Vibrational levels v = 0 to 5 of ³⁷Cl₂

The ¹Σ⁺ state of ³⁷Cl₂, not rotating, is modelled in cm⁻¹ on the whole line by

H = −2.636 d²/dx² + V, V = 26780y² + 900y³ − 300y⁴ − 1700y⁵ + 1300y⁶, y = 1 − e⁻ˣ < 1.

Here x = 1.7(r − 2.009) for a bond length r in Å, and the reduced mass 18.483 u gives the kinetic coefficient K = 2.636. V was fitted to CCSD(T)/def2-TZVPP energies from 1.80 to 2.34 Å (rms error 0.8 cm⁻¹ about its unrounded minimum) and made to keep a single well outside that range; the rounded numbers define H.

Enclose the eigenvalues E₀ < … < E₅. Could a single Morse curve have these 6 levels? All claims are about this model, not about experiment.

Bounds, including derived ones and any figure marked "at least", are rounded outwards (lower ones down, upper ones up). Unless stated otherwise, widths and differences come from the printed numbers.

A lower bound on E₅ from a trial function needs one on E₆ first. The Morse curve M = 26700(y + 0.0014)² − 7 lies under V, since V − M ≈ 6.948 − 74.76y + 80y² + 900y³ − 300y⁴ − 1700y⁵ + 1300y⁶ is never negative for y ≤ 1 (Sturm's theorem). Its levels, 531.3319(v + ½) − 2.636(v + ½)² − 7, are lower bounds by the min–max principle: E₀ ≥ 258.0, E₁ ≥ 784.0, E₂ ≥ 1304.8, E₃ ≥ 1820.3, E₄ ≥ 2330.6, E₅ ≥ 2835.5 and E₆ ≥ 3335.2.

As trial functions take φ_v = exp(−(100.39 − v)x − 100.8e⁻ˣ) L_v^(200.78 − 2v)(201.6e⁻ˣ), with L a Laguerre polynomial. They are the eigenfunctions of a Morse curve close to 26783(y + 0.000893)², and their mean energies ε and variances σ² are rational. Kato's inequalities, ε − σ²/(β − ε) ≤ E_v ≤ ε + σ²/(ε − α) for E_(v−1) ≤ α < ε < β ≤ E_(v+1), pass each level's best bound so far to its neighbour. Going down, the first step is 2845.2865 − 25.77/(3335.2 − 2845.2865) for E₅. Going up from E₀ ≤ 265.047, the first step is 791.3164 + 13.04/526.2694 for E₁.

v | ε | σ² | lower | upper
0 | 265.0462 | 6.575 | 265.033 | 265.047
1 | 791.3164 | 13.04 | 791.291 | 791.342
2 | 1312.4829 | 11.27 | 1312.461 | 1312.505
3 | 1828.5382 | 9.484 | 1828.519 | 1828.557
4 | 2339.4750 | 13.21 | 2339.448 | 2339.501
5 | 2845.2865 | 25.77 | 2845.233 | 2845.338

Lehmann's method uses all functions at once: if (H − λ)(H − 3335.2) is negative on a j-dimensional space, at least j levels lie between λ and 3335.2, and as at most 6 lie below that, E_(6−j) > λ. Take exp(−(95.39 + k)x − 100.8e⁻ˣ) for k = 0, …, N − 1, which span φ₀ to φ₅ at N = 6. With Ritz values from above, the widths, in parts per million of the fundamental (526.3 cm⁻¹), are as follows. The first row is the table above, and the others are taken before rounding. Only the first row's time includes optimizing the exponents.

functions | E₀ | E₁ | E₂ | E₃ | E₄ | E₅ | time
one each | 27 | 97 | 84 | 72 | 100 | 200 | 600 ms
N = 6 | <0.001 | 0.021 | 0.98 | 8.3 | 20 | 82 | 8 ms
N = 10 | <0.001 | <0.001 | <0.001 | <0.001 | 0.0075 | 0.42 | 10 ms
N = 14 | <0.001 | <0.001 | <0.001 | <0.001 | <0.001 | <0.001 | 20 ms

For v = 1 and 2, ε is provably below E_v (by up to 0.0035), so the mean alone would have been a false upper bound. The best of these enclosures for ³⁷Cl₂, rounded outwards, are:

v | E_v | E_v − 2E_(v−1) + E_(v−2)
0 | [265.03436, 265.03437] | –
1 | [791.31680, 791.31681] | –
2 | [1312.48636, 1312.48637] | [−5.11290, −5.11286]
3 | [1828.53822, 1828.53823] | [−5.11772, −5.11768]
4 | [2339.46734, 2339.46735] | [−5.12276, −5.12272]
5 | [2845.26848, 2845.26849] | [−5.12800, −5.12796]

A Morse spectrum has equal second differences, so these levels are not one. Extrapolating it from the lowest three gives 10E₂ − 15E₁ + 6E₀ for v = 5. That lies in [2845.31761, 2845.31792], and is too high by at least 0.049 cm⁻¹.

Gaps and ratios use the printed bounds unless stated. Intermediate decimals and uncertified values are each rounded from full precision.